Anticommutators of three-fermion operators for the Hubbard model on an open chain of seven sites

The number of electrons is free. H is the hopping below for each spin, plus U(n↑ − ½)(n↓ − ½) on each site. Enclose the lowest eigenvalue E₀ for
  (a) the hopping (−3c₁†c₂ − c₂†c₃ − 3c₃†c₄ − 3c₄†c₅ − c₅†c₆ − 3c₆†c₇ + h.c.), with U = 32
  (b) the hopping (−3c₁†c₂ − 4c₂†c₃ − 3c₃†c₄ − 3c₄†c₅ − 4c₅†c₆ − 3c₆†c₇ + h.c.), with U = 16
  (c) the hopping (−3c₁†c₂ − 2c₂†c₃ − 3c₃†c₄ − 3c₄†c₅ − 2c₅†c₆ − 3c₆†c₇ + h.c.), with U = 24, 8, 8, 8, 8, 8, 24 site by site
  (d) the hopping (−3c₁†c₂ − 3c₂†c₃ − c₃†c₄ − c₄†c₅ − 3c₅†c₆ − 3c₆†c₇ + h.c.), with U = 24

Bounds are rounded outwards (lower ones down, upper ones up). Percentages come from the rounded numbers as printed.

(a) For the annihilator χ of one site and spin, let ζ = 2n − 1 for the opposite spin there. Let η be (U/8)ζχ plus each neighbour's annihilator times a share of that bond's hopping. Then η†η + ηη† is the number r², the sum of the squared coefficients. With A = rχ + η and B = rχ − η, A†A + BB† = 2r(r + K), where K is the site's shares of the bonds plus half its interaction. So K ≥ −r. Take
  at c₁, η = 4ζc₁ − (3/2)c₂, r² = 16 + 9/4 = 73/4
  at c₂, η = 4ζc₂ − (3/2)c₁ − (1/2)c₃, r² = 16 + 9/4 + 1/4 = 37/2
  at c₃, η = 4ζc₃ − (1/2)c₂ − (3/2)c₄, r² = 16 + 1/4 + 9/4 = 37/2
  at c₄, η = 4ζc₄ − (3/2)c₃ − (3/2)c₅, r² = 16 + 9/4 + 9/4 = 41/2
  at c₅, η = 4ζc₅ − (3/2)c₄ − (1/2)c₆, r² = 16 + 9/4 + 1/4 = 37/2
  at c₆, η = 4ζc₆ − (1/2)c₅ − (3/2)c₇, r² = 16 + 1/4 + 9/4 = 37/2
  at c₇, η = 4ζc₇ − (3/2)c₆, r² = 16 + 9/4 = 73/4
Each bond's two shares add up to its hopping, so H is the sum of the K over sites and spins, and E₀ ≥ −2(√73/2 + √74/2 + √74/2 + √82/2 + √74/2 + √74/2 + √73/2) = −2√73 − 4√74 − √82 ≥ −60.5527.

For an upper bound, use a product of dimers, between which hopping has mean 0. A dimer with hopping t and repulsions U and U′ has the ground-state energy −√(4t² + (U + U′)²/16), and a lone electron has −U/4. Take the dimers 1–2, 3–4 and 6–7, and one electron on each remaining site. Then E₀ ≤ −√(36 + 256) − √(36 + 256) − √(36 + 256) − 8 = −8 − 6√73 ≤ −59.2640.

Hence −60.5527 ≤ E₀ ≤ −59.2640, a gap of 39% of the trial energy's depth below the level of separate atoms (at −56).

(b) Take
  at c₁, η = 2ζc₁ − c₂, r² = 4 + 1 = 5
  at c₂, η = 2ζc₂ − 2c₁ − 2c₃, r² = 4 + 4 + 4 = 12
  at c₃, η = 2ζc₃ − 2c₂ − (3/2)c₄, r² = 4 + 4 + 9/4 = 41/4
  at c₄, η = 2ζc₄ − (3/2)c₃ − (3/2)c₅, r² = 4 + 9/4 + 9/4 = 17/2
  at c₅, η = 2ζc₅ − (3/2)c₄ − 2c₆, r² = 4 + 9/4 + 4 = 41/4
  at c₆, η = 2ζc₆ − 2c₅ − 2c₇, r² = 4 + 4 + 4 = 12
  at c₇, η = 2ζc₇ − c₆, r² = 4 + 1 = 5
So E₀ ≥ −2(√5 + 2√3 + √41/2 + √34/2 + √41/2 + 2√3 + √5) = −8√3 − 4√5 − √34 − 2√41 ≥ −41.4379.

Take the dimers 1–2, 3–4 and 5–6, and one electron on each remaining site. Then E₀ ≤ −√(36 + 64) − √(36 + 64) − √(64 + 64) − 4 = −24 − 8√2 ≤ −35.3137.

Hence −41.4379 ≤ E₀ ≤ −35.3137, a gap of 84% of the trial energy's depth below the level of separate atoms (at −28).

(c) Take
  at c₁, η = 3ζc₁ − 2c₂, r² = 9 + 4 = 13
  at c₂, η = ζc₂ − c₁ − c₃, r² = 1 + 1 + 1 = 3
  at c₃, η = ζc₃ − c₂ − (3/2)c₄, r² = 1 + 1 + 9/4 = 17/4
  at c₄, η = ζc₄ − (3/2)c₃ − (3/2)c₅, r² = 1 + 9/4 + 9/4 = 11/2
  at c₅, η = ζc₅ − (3/2)c₄ − c₆, r² = 1 + 9/4 + 1 = 17/4
  at c₆, η = ζc₆ − c₅ − c₇, r² = 1 + 1 + 1 = 3
  at c₇, η = 3ζc₇ − 2c₆, r² = 9 + 4 = 13
So E₀ ≥ −2(√13 + √3 + √17/2 + √22/2 + √17/2 + √3 + √13) = −4√3 − 4√13 − 2√17 − √22 ≥ −34.2871.

Take the dimers 1–2, 3–4 and 6–7, and one electron on each remaining site. Then E₀ ≤ −√(36 + 64) − √(36 + 16) − √(36 + 64) − 2 = −22 − 2√13 ≤ −29.2111.

Hence −34.2871 ≤ E₀ ≤ −29.2111, a gap of 70% of the trial energy's depth below the level of separate atoms (at −22).

(d) Take
  at c₁, η = 3ζc₁ − (3/2)c₂, r² = 9 + 9/4 = 45/4
  at c₂, η = 3ζc₂ − (3/2)c₁ − (3/2)c₃, r² = 9 + 9/4 + 9/4 = 27/2
  at c₃, η = 3ζc₃ − (3/2)c₂ − (1/2)c₄, r² = 9 + 9/4 + 1/4 = 23/2
  at c₄, η = 3ζc₄ − (1/2)c₃ − (1/2)c₅, r² = 9 + 1/4 + 1/4 = 19/2
  at c₅, η = 3ζc₅ − (1/2)c₄ − (3/2)c₆, r² = 9 + 1/4 + 9/4 = 23/2
  at c₆, η = 3ζc₆ − (3/2)c₅ − (3/2)c₇, r² = 9 + 9/4 + 9/4 = 27/2
  at c₇, η = 3ζc₇ − (3/2)c₆, r² = 9 + 9/4 = 45/4
So E₀ ≥ −2(3√5/2 + 3√6/2 + √46/2 + √38/2 + √46/2 + 3√6/2 + 3√5/2) = −6√5 − 6√6 − √38 − 2√46 ≥ −47.8425.

Take the dimers 1–2, 3–4 and 6–7, and one electron on each remaining site. Then E₀ ≤ −√(36 + 144) − √(4 + 144) − √(36 + 144) − 6 = −6 − 12√5 − 2√37 ≤ −44.9983.

Hence −47.8425 ≤ E₀ ≤ −44.9983, a gap of 95% of the trial energy's depth below the level of separate atoms (at −42).